Bottom of the lowest band, from local energies, in an orthorhombic lattice with space group Pbca

A particle in the infinite continuum has H = −∇² + V, where

V = −8 C₁ − 4 C₂ − 6 C₃
C₁ = cos x cos y cos z
C₂ = sin x sin 2z
C₃ = cos x sin y sin 2z

The coordinates are the phases bᵢ·r of the cell's reciprocal basis, so ∇² = ∂x² + 1.5∂y² + 0.5∂z², with energies in units of ħ²b₁²/2m. Reciprocal vectors G = (h, j, l) have integer entries, and |G|² = h² + 1.5j² + 0.5l². Bound the least energy E₀, which is measured from V's mean.

Bounds are rounded outwards (lower ones down, upper ones up). Percentages come from the printed numbers.

Term by term V ≥ −(8×1 + 4×1 + 6×1) = −18, and subdividing the cell proves V ≥ v = −9.44. To improve on E₀ ≥ −9.44, write H = (∇ + ∇S)†·(∇ + ∇S) + ε, with S real and periodic. Here ε = V + ∇²S − |∇S|² is the local energy of exp(−S). The first term is nonnegative and annihilates exp(−S), so min ε ≤ E₀ ≤ max ε (Barta).

Build S from C₁, C₂ and C₃. Each symmetrized wave C below has −∇²C = tC, so its coefficient in ∇Cᵢ·∇Cⱼ is that in CᵢCⱼ times (tᵢ + tⱼ − t)/2.

wave | t | size at most
C₁ | 3 | 1
C₂ | 3 | 1
C₃ | 4.5 | 1
C₄ = cos 2z | 2 | 1
C₅ = cos 2x | 4 | 1
C₆ = sin 2x sin y | 5.5 | 1
C₇ = sin 2x cos y sin z | 6 | 1
C₈ = cos 2x cos 2z | 6 | 1
C₉ = cos 2y | 6 | 1
C₁₀ = sin 2y sin z | 6.5 | 1
C₁₁ = cos 2y cos 2z | 8 | 1
C₁₂ = cos 4z | 8 | 1
C₁₃ = cos 2x cos 2y | 10 | 1
C₁₄ = sin 2x cos y sin 3z | 10 | 1
C₁₅ = cos 2x sin 2y sin z | 10.5 | 1
C₁₆ = sin 2y sin 3z | 10.5 | 1
C₁₇ = cos 2x cos 2y cos 2z | 12 | 1
C₁₈ = cos 2x cos 4z | 12 | 1
C₁₉ = sin 2x sin y cos 4z | 13.5 | 1
C₂₀ = cos 2y cos 4z | 14 | 1
C₂₁ = cos 2x sin 2y sin 3z | 14.5 | 1
C₂₂ = cos 2x cos 2y cos 4z | 18 | 1

C₁² = 1/8 + (1/8) C₄ + (1/8) C₅ + (1/8) C₈ + (1/8) C₉ + (1/8) C₁₁ + (1/8) C₁₃ + (1/8) C₁₇, so |∇C₁|² = 3/8 + (1/4) C₄ + (1/8) C₅ − (1/8) C₁₁ − (1/4) C₁₃ − (3/8) C₁₇
C₁C₂ = (1/4) C₇ + (1/4) C₁₄, so ∇C₁·∇C₂ = −(1/2) C₁₄
C₁C₃ = (1/8) C₁₀ + (1/8) C₁₅ + (1/8) C₁₆ + (1/8) C₂₁, so ∇C₁·∇C₃ = (1/16) C₁₀ − (3/16) C₁₅ − (3/16) C₁₆ − (7/16) C₂₁
C₂² = 1/4 − (1/4) C₅ − (1/4) C₁₂ + (1/4) C₁₈, so |∇C₂|² = 3/4 − (1/4) C₅ + (1/4) C₁₂ − (3/4) C₁₈
C₂C₃ = (1/4) C₆ − (1/4) C₁₉, so ∇C₂·∇C₃ = (1/4) C₆ + (3/4) C₁₉
C₃² = 1/8 + (1/8) C₅ − (1/8) C₉ − (1/8) C₁₂ − (1/8) C₁₃ − (1/8) C₁₈ + (1/8) C₂₀ + (1/8) C₂₂, so |∇C₃|² = 9/16 + (5/16) C₅ − (3/16) C₉ − (1/16) C₁₂ + (1/16) C₁₃ + (3/16) C₁₈ − (5/16) C₂₀ − (9/16) C₂₂

For S = s₁C₁ + s₂C₂ + s₃C₃, ε has mean −0.375 s₁² − 0.75 s₂² − 0.5625 s₃², and its terms include C₁ times −8 − 3 s₁, C₂ times −4 − 3 s₂ and C₃ times −6 − 4.5 s₃.

The coefficients −8/3, −4/3 and −4/3 would make ∇²S cancel V. Tuned for a term-by-term estimate, S = −0.42 C₁ − 0.42 C₂ − 0.84 C₃ gives
ε = −0.59535 − 6.74 C₁ − 2.74 C₂ − 2.22 C₃ − 0.0441 C₄ − 0.19845 C₅ − 0.1764 C₆ + 0.1323 C₉ − 0.0441 C₁₀ + 0.02205 C₁₁ + 0.1764 C₁₄ + 0.1323 C₁₅ + 0.1323 C₁₆ + 0.06615 C₁₇ − 0.5292 C₁₉ + 0.2205 C₂₀ + 0.3087 C₂₁ + 0.3969 C₂₂.
The waves add up to at most 14.280 in size, so E₀ ≥ −14.88, which is no better than v.

Tuned for the true minimum, S = −1.2 C₁ − 0.47 C₂ − 0.78 C₃ gives
ε = −1.0479 − 4.4 C₁ − 2.59 C₂ − 2.49 C₃ − 0.36 C₄ − 0.3149 C₅ − 0.1833 C₆ + 0.114075 C₉ − 0.117 C₁₀ + 0.18 C₁₁ − 0.0172 C₁₂ + 0.321975 C₁₃ + 0.564 C₁₄ + 0.351 C₁₅ + 0.351 C₁₆ + 0.54 C₁₇ + 0.0516 C₁₈ − 0.5499 C₁₉ + 0.190125 C₂₀ + 0.819 C₂₁ + 0.342225 C₂₂.
Subdivision proves −5.10 ≤ ε ≤ 5.0 everywhere.

Since min ε is concave in S, it can be maximized numerically, and then proved by subdivision. The listed waves join S in order of their terms' sizes in the last ε above. The shortfall is measured from the upper end of −3.739 ≤ E₀ ≤ −3.738, which Ritz's method and a Schur complement give in 480 fully symmetric functions (the ground state is positive, so it has that symmetry).

waves in S | rounded coefficients of C₁, C₂, C₃ | E₀ ≥ | relative shortfall | time
C₁, C₂ and C₃ | −1.2, −0.47, −0.79 | −5.10 | 36% | 0.3 s
+ C₁₄, C₂₁ | −1.2, −0.42, −0.75 | −5.03 | 35% | 1.2 s
+ C₄, C₁₇, C₁₉ | −1.6, −0.65, −0.92 | −4.58 | 23% | 0.7 s
+ C₅, C₁₃, C₁₅, C₁₆, C₂₂ | −1.6, −0.67, −0.95 | −4.50 | 20% | 0.8 s
+ C₆, C₇, C₈, C₉, C₁₀, C₁₁, C₁₂, C₁₈, C₂₀ | −1.6, −0.72, −0.93 | −4.13 | 10% | 1.0 s
+ 22 more from the previous row's ε | −1.9, −0.78, −1.0 | −3.92 | 4.9% | 2.6 s

Add one wave to C₁, C₂ and C₃ and optimize again, for six of the 19 others. C₄ with a rounded coefficient of −0.078 gives E₀ ≥ −4.96 (removing 10% of the shortfall), C₁₄ with −0.062 gives −5.04 (4.4%), C₁₇ with 0.066 gives −4.91 (14%) and C₁₉ with −0.037 gives −4.95 (11%). C₁₅ and C₂₁ each remove little or nothing.

Second-order perturbation theory gives −8²×(1/8)/3 − 4²×(1/4)/3 − 6²×(1/8)/4.5 ≈ −5.000, which is provably too low, by about 34% of |E₀|.